A moment hierarchy for spins 1 on a polyhedron of 8 triangles and 12 quadrilaterals

All 18 sites have spin s = 1. H = Σ J Sᵢ·Sⱼ over 36 bonds:
J = 1 on the path 1–2–…–16, 1–9, 1–11, 2–13, 2–17, 3–14, 4–7, 4–8, 4–17, 4–18, 5–14, 6–10, 6–15, 7–9, 9–17, 9–18, 11–13, 11–15, 11–16, 12–14, 14–16, 17–18
It has 3.9×10⁸ states and 8 site symmetries. Enclose its ground-state energy E₀.

Bounds, including those in the coupled state's steps, are rounded outwards (lower ones down, upper ones up). Gaps and percentages come from the printed bounds.

Luttinger–Tisza. As a matrix, J + diag(μ) ⪰ 0 for μ = 3 on {1,3,5,10}, 4 on {2,6}, 6 on {4,9,11,14}, 2 on {7,13,15,17} and 1 on {8,12,16,18}. Then H + ½Σ μSᵢ² is a sum of squares, and E₀ ≥ −½Σ μ s(s+1) = −½(4×3×2 + 2×4×2 + 4×6×2 + 4×2×2 + 4×1×2) ≥ −56.000. With s² instead, unentangled states have ⟨H⟩ ≥ −28.000.

Or split H into solvable pieces and their symmetry images, and add up the minima. S(A) sums the spins on the sites A:
  S₂·S(1,3,13,17) ≥ −1×(4 + 1) = −5; likewise S₆·S(5,7,10,15)
  0.5 S₄·S(3,5,7,8) ≥ −0.5×1×(4 + 1) = −2.5 [8 images]
  0.25 S(4,7,8)² ≥ 0 [8 images]
Pairs in several pieces get their full J: 2×0.5 = 1 on 1–9, 4–7, 4–8, 7–8 (and pairs equivalent by symmetry). Subtract the squares' s(s+1) terms, 6×2 = 12. So E₀ ≥ −2×5 − 8×2.5 − 12 = −42. Luttinger–Tisza's optimum would make S₂·S(1,3,13,17) ≈ −8.0, below its minimum.

From above, couple spins of sizes a and b to c (a ⊗ b → c), step by step. In a coupled state Sᵢ acts as gᵢS(A) (projection theorem), with g = 1 at first. Joining A to B adds the energy K times the product S(A)·S(B), where K = Σ J gᵢgⱼ over the bonds between them:
  Align S(1,3,13,17) to 4: g = 1/4.
  Align S(4,9,11) to 3: g = 1/3.
  Align S(5,7,10,15) to 4: g = 1/4.
  Align S(8,18) to 2: g = 1/2.
  Align S(12,16) to 2: g = 1/2.
  S(1,3,13,17) with S₂, 4 ⊗ 1 → 3: product (12 − 20 − 2)/2 = −5, K = 4×1×(1/4) = 1, energy −5; g scales by (20 − 5)/12 = 5/4 and −1/4.
  S(5,7,10,15) with S₆, 4 ⊗ 1 → 3: product (12 − 20 − 2)/2 = −5, K = 4×1×(1/4) = 1, energy −5; g scales by (20 − 5)/12 = 5/4 and −1/4.
  S(1,2,3,13,17) with S(12,16), 3 ⊗ 2 → 5: product (30 − 12 − 6)/2 = 6, K = 1×(5/16)×(1/2) = 5/32, energy 0.9375; g scales by (12 + 6)/30 = 3/5 and 2/5.
  S(1,2,3,12,13,16,17) with S(5,6,7,10,15), 5 ⊗ 3 → 8: product (72 − 30 − 12)/2 = 15, K = 1×(1/5)×(5/16) = 0.0625, energy 0.9375; g scales by (30 + 15)/72 = 5/8 and 3/8.
  S(1,2,3,5,6,7,10,12,13,15,16,17) with S₁₄, 8 ⊗ 1 → 7: product (56 − 72 − 2)/2 = −9, K = 4×1×(15/128) + 2×1×(1/8) = 23/32, energy −207/32; g scales by (72 − 9)/56 = 9/8 and −1/8.
  S(1,2,3,5,6,7,10,12…17) with S(8,18), 7 ⊗ 2 → 9: product (90 − 56 − 6)/2 = 14, K = 2×1×(135/1024)×(1/2) = 135/1024, energy 945/512; g scales by (56 + 14)/90 = 7/9 and 2/9.
  S(1,2,3,5,6,7,8,10,12…18) with S(4,9,11), 9 ⊗ 3 → 6: product (42 − 90 − 12)/2 = −30, K = 12×1×(105/1024)×(1/3) + 4×1×(1/9)×(1/3) + 2×1×(7/64)×(1/3) = 4363/6912, energy < −18.936.
So E₀ ≤ −2×5 + 2×0.9375 − 207/32 + 945/512 − 18.936 < −31.684, with S = 6.

Matrix-product states of spin 6 keeping 10, 30, 100 and 300 multiplets (12 s) certify E₀ ≤ −33.028, −33.281, −33.312 and −33.312. From below, minimize ⟨H⟩ over moments that obey ⟨O†O⟩ ≥ 0 for O in a growing span of operators, and two commutator conditions that any ground state meets. Quadratics are Sᵢ·Sⱼ, Sᵢ×Sⱼ and the symmetric traceless tensors SᵢᵃSⱼᵇ (also with i = j). Gaps are relative to the best trial energy, −33.312:
  the identity and the 18 spins, which is Luttinger–Tisza with the best μ (34 moments, <0.1 s): E₀ ≥ −56.000, gap 68%
  + quadratics on the 36 bonds (393 moments, 0.4 s): E₀ ≥ −35.025, gap 5.1%
  + quadratics on 98 pairs within distance 2 (1480 moments, 3 s): E₀ ≥ −33.772, gap 1.4%
  + quadratics on all 153 pairs (1782 moments, 7 s): E₀ ≥ −33.622, gap 0.93%
  + ⟨[H, Sᵢ·Sⱼ×Sₖ]⟩ = 0 (1782 moments, 6 s): E₀ ≥ −33.609, gap 0.89%
  + ⟨[O†, [H, O]]⟩ ≥ 0 (1782 moments, 22 s): E₀ ≥ −33.583, gap 0.81%
So −1.8658 ≤ E₀/18 ≤ −1.8506. Entanglement gains at least −28 + 33.312 = 5.312, and the enclosure's width, 0.271, is 5.1% of that.

The quadratics gain 22.378 in reaching −33.622. That bound falls to −35.524 (8% of the gain lost) without Sᵢ·Sⱼ, falls to −42.114 (38% of the gain lost) without Sᵢ×Sⱼ and falls to −33.625 (under 1% of the gain lost) without the tensors.

Uncertified mean ⟨Sᵢ·Sⱼ⟩ in the last relaxation (trial state in brackets), for 48 of the 153 pairs:
  distance 1: −1.186 (−1.185) on 4 pairs like 1–2, −1.130 (−1.117) on 8 pairs like 1–9, −1.227 (−1.260) on 4 pairs like 2–13, −1.014 (−1.125) on 8 pairs like 4–7, −1.030 (−1.168) on 8 pairs like 4–8, 0.366 (0.936) on 4 pairs like 7–8
  distance 2: 0.937 (0.946) on 2 pairs like 1–3
  distance 3: −0.863 (−0.878) on 8 pairs like 1–4
  distance 4: 0.872 (0.894) on 2 pairs like 1–5
The pieces' gap of 26% arises as the trial state's unrounded correlations give S₂·S(1,3,13,17) ≈ −4.89 against −5, 0.5 S₄·S(3,5,7,8) ≈ −2.26 against −2.5 and 0.25 S(4,7,8)² ≈ 0.82 against 0.

With ⟨H⟩ at most the trial energy, quadratics and commutators certify that in any ground state ⟨Sᵢ·Sⱼ⟩, averaged over the 4 pairs like 7–8, is in [−0.331, 0.958], which leaves its sign open. Likewise 17.5 ≤ S(S+1) ≤ 42.8, so the total spin is between 4 and 6.